Building a superpotential for a Cornell potential with a Gaussian contact term for charmonium, one function at a time

In the continuum in three dimensions, H = −0.625∇² + V(r), in GeV and GeV⁻¹, for two quarks of mass 1.6, with V(r) = −0.5/r + 0.18r − 0.6e^(−r²). Bound the lowest level E with ℓ = 0 and with ℓ = 1 by factorizing H. Errors are relative to the kinetic energy.

Bounds are rounded outwards (lower ones down, upper ones up). Errors come from the printed numbers, unless stated otherwise.

For ℓ = 0 and any φ(r), let A = d/dr − 1/r + φ. On reduced radial functions H = 0.625A†A + L, where L = V + 0.625(φ′ + 2φ/r − φ²), so E ≥ inf L (Barta), as A†A ≥ 0. If the solution of Au = 0 has a finite norm and energy, it gives the upper bound ⟨L⟩. Maximizing inf L is a convex problem. Of 32 candidate terms, each step adds the one that does best and can be rounded and proved in interval arithmetic, with near ties going to the shorter formula. A few of the others, picked by rank, are compared with it, using unrounded and uncertified optima. The tables give each step's bounds, L at a few radii, and the time to round and prove the lower bound. Errors are measured from the middle of the node count's interval.

1. Alone, √(2 + r) leaves an error of 12%. Using a constant instead would make it 2.2 times as large, and using 1/(5 + r) instead would make it 4.0 times as large. With φ = 0.484√(2 + r), L = −0.5/r − 0.29282 + 0.03359r + 0.605√(2 + r)/r + 0.15125/√(2 + r) − 0.6e^(−r²) ≥ 0.147, tightest at r ≈ 0.85 and 4.2. Here u = r exp(−121(2 + r)^(3/2)/375).
2. Adding r/√(1 + r²) removes 72% of the error. That gain would be 86% as large with r e^(−0.5r), 3.7% with a constant and under 1% with 1/r. With φ = 0.283√(2 + r) + 0.416r/√(1 + r²), L = −0.5/r − 0.10011125 + 0.129944375r + 0.35375√(2 + r)/r − 0.14716r√(2 + r)/√(1 + r²) + 0.0884375/√(2 + r) + 0.78/√(1 + r²) − 0.10816r²/(1 + r²) − 0.26r²/(1 + r²)^(3/2) − 0.6e^(−r²) ≥ 0.187, tightest at r ≈ 0.72 and 2.7. Here u = r exp(−283(2 + r)^(3/2)/1500 − 0.416√(1 + r²)).
3. Adding 1/(0.5 + r) removes 31% of the error. That gain would be 89% as large with √r, 73% with r/(25 + r²) and 19% with 1/r. With φ = 0.15√(2 + r) + 0.643r/√(1 + r²) + 0.105/(0.5 + r), φ′ = 0.075/√(2 + r) + 0.643/(1 + r²)^(3/2) − 0.42/(1 + 2r)² and L ≥ 0.192, tightest at r ≈ 0.82 and 2.3.
4. Adding r e^(−0.5r) removes 43% of the error. That gain would be 27% as large with r e^(−4r²). With φ = 0.1√(2 + r) + 1.1r/√(1 + r²) + 0.15/(0.5 + r) − 0.424r e^(−0.5r), φ′ = 0.05/√(2 + r) + 1.1/(1 + r²)^(3/2) − 0.6/(1 + 2r)² + 0.212(r − 2)e^(−0.5r) and L ≥ 0.1967, tightest at r ≈ 1.0 and 2.5.
5. Adding r/(4 + r²) removes 48% of the error. That gain would be 77% as large with r e^(−r²). With φ = 0.11√(2 + r) + 1.1r/√(1 + r²) + 0.164/(0.5 + r) − 0.84r e^(−0.5r) + 1.123r/(4 + r²), φ′ = 0.055/√(2 + r) + 1.1/(1 + r²)^(3/2) − 0.656/(1 + 2r)² + 0.42(r − 2)e^(−0.5r) − 1.123(2 + r)(r − 2)/(4 + r²)² and L ≥ 0.1997, tightest at r ≈ 0.30, 1.0, 2.3 and 5.2.

A validated node count gives 0.20291596 < E < 0.20291597, with a kinetic energy near 0.475.
step | lower | error | upper | error | L(0.2) | L(0.79) | L(1.5) | L(2.5) | L(4) | time
1 | 0.147 | 12% | 0.2057 | 0.59% | 1.226 | 0.149 | 0.196 | 0.175 | 0.149 | 10 ms
2 | 0.187 | 3.4% | 0.202993 | 0.016% | 0.241 | 0.189 | 0.216 | 0.189 | 0.226 | 50 ms
3 | 0.192 | 2.3% | 0.20372 | 0.17% | 0.197 | 0.193 | 0.203 | 0.195 | 0.290 | 60 ms
4 | 0.1967 | 1.3% | 0.202946 | 0.0063% | 0.1995 | 0.2027 | 0.2029 | 0.1973 | 0.2192 | 80 ms
5 | 0.1997 | 0.68% | 0.2029249 | 0.0019% | 0.2273 | 0.2029 | 0.2030 | 0.2001 | 0.2045 | 0.2 s

Refitting without one term multiplies the final unrounded error by 2.6 (√(2 + r)), 6.7 (r/√(1 + r²)), 4.8 (1/(0.5 + r)), 2.9 (r e^(−0.5r)) and 1.9 (r/(4 + r²)). At step 5 the dual optimum (uncertified), the lowest-energy distribution that these terms can't rule out, puts probabilities 0.068, 0.456, 0.457 and 0.019 at r ≈ 0.321, 1.01, 2.29 and 5.28. Its ⟨r⟩ ≈ 1.63 and ⟨V⟩ ≈ −0.277 compare with the true 1.62 and −0.272.

For ℓ = 1, L = V + 0.625(φ′ + 4φ/r − φ²).

1. Alone, √(1 + r) leaves an error of 5.0%. Using a constant instead would make it 4.2 times as large, and using 1/(10 + r) instead would make it 6.1 times as large. With φ = 0.38√(1 + r), L = −0.5/r − 0.09025 + 0.08975r + 0.95√(1 + r)/r + 0.11875/√(1 + r) − 0.6e^(−r²) ≥ 0.704, tightest at r ≈ 1.0 and 2.8. Here u = r² exp(−19(1 + r)^(3/2)/75).
2. Adding r e^(−0.5r) removes 52% of the error. That gain would be 86% as large with r/√(1 + r²). With φ = 0.44√(1 + r) − 0.123r e^(−0.5r), L = −0.5/r − 0.121 + 0.059r + 1.1√(1 + r)/r + 0.1375/√(1 + r) + 0.06765r√(1 + r)e^(−0.5r) − 0.384375e^(−0.5r) + 0.0384375r e^(−0.5r) − 0.009455625r²e^(−r) − 0.6e^(−r²) ≥ 0.7141, tightest at r ≈ 1.0 and 3.8. Here u = r² exp(−22(1 + r)^(3/2)/75 − 0.492e^(−0.5r) − 0.246r e^(−0.5r)).
3. Adding r/(1 + r²) removes 66% of the error. That gain would be 92% as large with r e^(−r). With φ = 0.449√(1 + r) − 0.23r e^(−0.5r) + 0.148r/(1 + r²), φ′ = 0.2245/√(1 + r) + 0.115(r − 2)e^(−0.5r) − 0.148(1 + r)(r − 1)/(1 + r²)² and L ≥ 0.7203, tightest at r ≈ 1.3, 2.9 and 5.4.

A validated node count gives 0.7235532 < E < 0.7235533, with a kinetic energy near 0.395.
step | lower | error | upper | error | L(0.8) | L(1.9) | L(2.9) | L(4.1) | L(6) | time
1 | 0.704 | 5.0% | 0.7252 | 0.42% | 0.722 | 0.722 | 0.705 | 0.732 | 0.829 | 10 ms
2 | 0.7141 | 2.4% | 0.72367 | 0.030% | 0.7410 | 0.7375 | 0.7187 | 0.7145 | 0.7317 | 30 ms
3 | 0.7203 | 0.82% | 0.723650 | 0.024% | 0.7945 | 0.7254 | 0.7206 | 0.7214 | 0.7211 | 70 ms

At step 3 the dual optimum (uncertified), the lowest-energy distribution that these terms can't rule out, puts probabilities 0.160, 0.705 and 0.135 at r ≈ 1.29, 2.89 and 5.46. Its ⟨r⟩ ≈ 2.98 and ⟨V⟩ ≈ 0.322 compare with the true 3.00 and 0.329.

These factorizations alone put the excitation energy between 0.5173 and 0.5240.